Building Bazley's bound for ¹Σ⁺, ³Σ⁺ and ³Π in FHe⁹⁺ at R = 1.25 bohr

Two electrons move in the continuum around fixed nuclei: F and He are a distance R apart, where R = 1.25. In atomic units Ĥ = h₁ + h₂ + 1/r₁₂, with h = −∇²/2 − 9/r_F − 2/r_He. Energies omit the nuclear repulsion, 18/1.25 = 14.4. The point group is C∞v, of whose rotations about the z axis only multiples of 45° are used to sort the states. In each of the sectors ¹Σ⁺ (totally symmetric), ³Σ⁺ and ³Π (transforming like x), the levels are E₀ ≤ E₁ ≤ …, with each multiplet counted once. Which configurations carry the lower bound on E₀?

Bounds are rounded outwards (lower ones down, upper ones up). Gaps and percentages come from the printed numbers.

The states of h below −5 are counted by the eigenvalues above 1 of its Birman–Schwinger kernel. Expanding that in 1300 Sturmians, with a bound on the rest, shows that eigenvalue number 15 is at most 0.942, so there are only 14: 6×σ + 3×π + δ. Gaussian orbitals |i⟩ approximate those, and 6×σ + 3×π + δ more, marked °, allow for correlation. Bounds on their residuals prove h ≥ Σ eᵢ|i⟩⟨i| − 5(1 − P), where P projects on all 28. These are the main ones used below, with their radius about the centre of charge, their mean inverse distance from each kind of centre (which shows where they sit) and their e:

orbital | √⟨r²⟩ | ⟨1/r_F⟩ | ⟨1/r_He⟩ | e
1σ | 0.297 | 9.00 | 0.80 | −42.108
2σ | 0.598 | 2.13 | 1.20 | −12.341
1π | 0.637 | 2.26 | 0.78 | −11.665
3σ | 0.798 | 2.28 | 0.63 | −11.375
4σ | 1.1 | 1.13 | 2.33 | −8.128
2π | 1.2 | 1.05 | 0.99 | −6.305
5σ | 1.3 | 1.02 | 0.73 | −5.872
3π | 1.4 | 1.04 | 0.54 | −5.561
6σ | 1.6 | 1.04 | 0.45 | −5.387
7σ° | 0.95 | 1.98 | 1.04 | −3.306
4π° | 1.1 | 1.85 | 0.71 | −2.092
9σ° | 1.2 | 2.08 | 0.84 | −1.187
2δ° | 0.66 | 2.75 | 0.76 | 0.632
11σ° | 0.40 | 6.80 | 0.84 | 20.377
6π° | 0.42 | 6.52 | 0.79 | 22.388
12σ° | 0.39 | 15.14 | 0.79 | 34.175

Without repulsion a configuration has its bare energy, the sum of its e. A state with an electron outside P is only known to lie above −42.108 − 5 = −47.108, a ceiling on every bound from these orbitals. Bazley's projection restores part of the repulsion: by Cauchy–Schwarz, 1/r₁₂ is at least the operator that is (Q r₁₂ Q)⁻¹ on a set Q of configurations and 0 elsewhere, so that replacement lowers every level. A bound is set either by an eigenvalue of the matrix inside Q or by something left outside. Q starts from the lowest configuration. Each later step adds the lowest one outside if that holds the bound down, and otherwise the one that gains most at that step. The first few give a certificate: with their bare energies D on a diagonal and a rounded matrix M ≥ Q r₁₂ Q, completing squares in D + M⁻¹ − x leaves as many negative ones as there are eigenvalues below x. That is done with the exact M⁻¹ and shown rounded, without terms under 0.0005, and rounding M and x can leave it a little below the table's row for the same configurations. The conclusions use each table's last row, and not these short certificates.

¹Σ⁺ has 12·13/2 (σ⊗σ) + 6·7/2 (π⊗π) + 2·3/2 (δ⊗δ) = 102 configurations. From above, 64 correlated Gaussians give −78.7330, which leaves 5.4830 to recover from bare (1σ)².

added to Q | its bare energy | bound set by | E₀ ≥ | recovered
(1σ)² | −42.108 − 42.108 = −84.216 | Q's matrix | −80.102 | 75.0%
1σ 12σ° | −42.108 + 34.175 = −7.933 | Q's matrix | −79.989 | 77.1%
1σ 3σ | −42.108 − 11.375 = −53.483 | Q's matrix | −79.887 | 79.0%
1σ 9σ° | −42.108 − 1.187 = −43.295 | Q's matrix | −79.800 | 80.5%
1σ 6σ | −42.108 − 5.387 = −47.495 | Q's matrix | −79.712 | 82.1%
1σ 2σ | −42.108 − 12.341 = −54.449 | Q's matrix | −79.655 | 83.2%
(6π°)² | 22.388 + 22.388 = 44.776 | Q's matrix | −79.617 | 83.9%
all 102 |  | Q's matrix | −79.127 | 92.8%

For the first three, with x = −79.906:

rows of M | rows of M⁻¹, to four decimals | diagonal of D + M⁻¹ − x
0.244  −0.043  −0.054 | 4.3246  0.7543  0.4216 | 0.0146
−0.043  0.270  −0.042 | 0.7543  3.8742  0.3234 | 75.8472
−0.054  −0.042  0.629 | 0.4216  0.3234  1.6476 | 28.0706

The quadratic form is about 75.847(v₂ + 0.010v₁ + 0.004v₃)² + 28.069(v₃ + 0.015v₁)² + 0.0009v₁². Outside Q nothing is below 1σ 2σ at −54.449, so E₀ ≥ −79.906, against the table's −79.887.

³Σ⁺ has 12·11/2 (σ⊗σ) + 6·5/2 (π⊗π) + 2·1/2 (δ⊗δ) = 82 configurations. From above, 256 correlated Gaussians give −52.7334, which leaves 1.7156 to recover from bare 1σ 2σ.

added to Q | its bare energy | bound set by | E₀ ≥ | recovered
1σ 2σ | −42.108 − 12.341 = −54.449 | 1σ 3σ | −53.483 | 56.3%
1σ 3σ | −42.108 − 11.375 = −53.483 | Q's matrix | −52.972 | 86.1%
1σ 4σ | −42.108 − 8.128 = −50.236 | Q's matrix | −52.917 | 89.3%
1σ 7σ° | −42.108 − 3.306 = −45.414 | Q's matrix | −52.874 | 91.8%
1σ 5σ | −42.108 − 5.872 = −47.980 | Q's matrix | −52.845 | 93.5%
1σ 11σ° | −42.108 + 20.377 = −21.731 | Q's matrix | −52.832 | 94.3%
1σ 9σ° | −42.108 − 1.187 = −43.295 | Q's matrix | −52.824 | 94.7%
all 82 |  | Q's matrix | −52.754 | 98.8%

For the first three, with x = −52.919:

rows of M | rows of M⁻¹, to four decimals | diagonal of D + M⁻¹ − x
0.676  −0.045  −0.198 | 1.5629  0.1165  0.2590 | 0.0329
−0.045  0.648  −0.020 | 0.1165  1.5527  0.0450 | 0.9887
−0.198  −0.020  1.204 | 0.2590  0.0450  0.8739 | 3.5569

The quadratic form is about 3.557(v₃ + 0.073v₁ + 0.013v₂)² + 0.988(v₂ + 0.115v₁)² + 0.0011v₁². Outside Q nothing is below 1σ 5σ at −47.980, so E₀ ≥ −52.919, against the table's −52.917.

³Π has 12·6 (σ⊗π) + 6·2 (π⊗δ) = 84 configurations. From above, 128 correlated Gaussians give −51.7983, which leaves 1.9747 to recover from bare 1σ 1π.

added to Q | its bare energy | bound set by | E₀ ≥ | recovered
1σ 1π | −42.108 − 11.665 = −53.773 | Q's matrix | −52.092 | 85.1%
1σ 3π | −42.108 − 5.561 = −47.669 | Q's matrix | −52.047 | 87.4%
1σ 4π° | −42.108 − 2.092 = −44.200 | Q's matrix | −51.985 | 90.5%
1σ 2π | −42.108 − 6.305 = −48.413 | Q's matrix | −51.946 | 92.5%
1σ 6π° | −42.108 + 22.388 = −19.720 | Q's matrix | −51.924 | 93.6%
1π 3σ | −11.665 − 11.375 = −23.040 | Q's matrix | −51.916 | 94.0%
2δ° 6π° | 0.632 + 22.388 = 23.020 | Q's matrix | −51.911 | 94.3%
all 84 |  | Q's matrix | −51.824 | 98.7%

For the first three, with x = −51.99:

rows of M | rows of M⁻¹, to four decimals | diagonal of D + M⁻¹ − x
0.596  −0.152  −0.112 | 1.8096  0.2870  0.3115 | 0.0266
−0.152  1.285  −0.301 | 0.2870  0.8877  0.3226 | 5.2087
−0.112  −0.301  0.928 | 0.3115  0.3226  1.2198 | 9.0098

The quadratic form is about 9.010(v₃ + 0.035v₁ + 0.036v₂)² + 5.197(v₂ + 0.053v₁)² + 0.0012v₁². Outside Q nothing is below 1σ 2π at −48.413, so E₀ ≥ −51.99, against the table's −51.985.

Taking out of the full Q every configuration with an orbital of one symmetry lowers the bounds by:

orbitals | ¹Σ⁺ | ³Σ⁺ | ³Π
σ | 5.089 (to bare (1σ)²) | 1.695 (to bare 1σ 2σ) | 1.949 (to bare 1σ 1π)
π | 0.178 | 0.020 | 1.949 (to bare 1σ 1π)
δ | 0.002 | under 0.001 | 0.022

The full bounds took 5.4 s. In the vector that attains each (uncertified), the slack comes from the projected repulsion and from replacing h by e. Those two parts reach from the unrounded bound up to that vector's own true energy, and so need not add up to the gap to the Gaussians' upper bound. That gap is also given relative to the ionization energy (the ion's ground energy, from a separate trial function, less this level's upper bound: −42.100 + 78.733 = 36.633 for ¹Σ⁺, −42.100 + 52.733 = 10.633 for ³Σ⁺, −42.100 + 51.798 = 9.698 for ³Π).

sector | leading weights | true − projected repulsion | ⟨h₁ + h₂⟩ − bare | gap
¹Σ⁺ | (1σ)² 0.997, 1σ 3σ 0.00067, 1σ 2σ 0.00046 | 5.3807 − 4.9921 = 0.3886 | 0.0212 | 0.3940 (1.1%)
³Σ⁺ | 1σ 2σ 0.969, 1σ 3σ 0.016, 1σ 4σ 0.010 | 1.6166 − 1.6070 = 0.0096 | 0.0189 | 0.0206 (0.19%)
³Π | 1σ 1π 0.990, 1σ 3π 0.0044, 1σ 2π 0.0029 | 1.8941 − 1.8781 = 0.0160 | 0.0171 | 0.0257 (0.27%)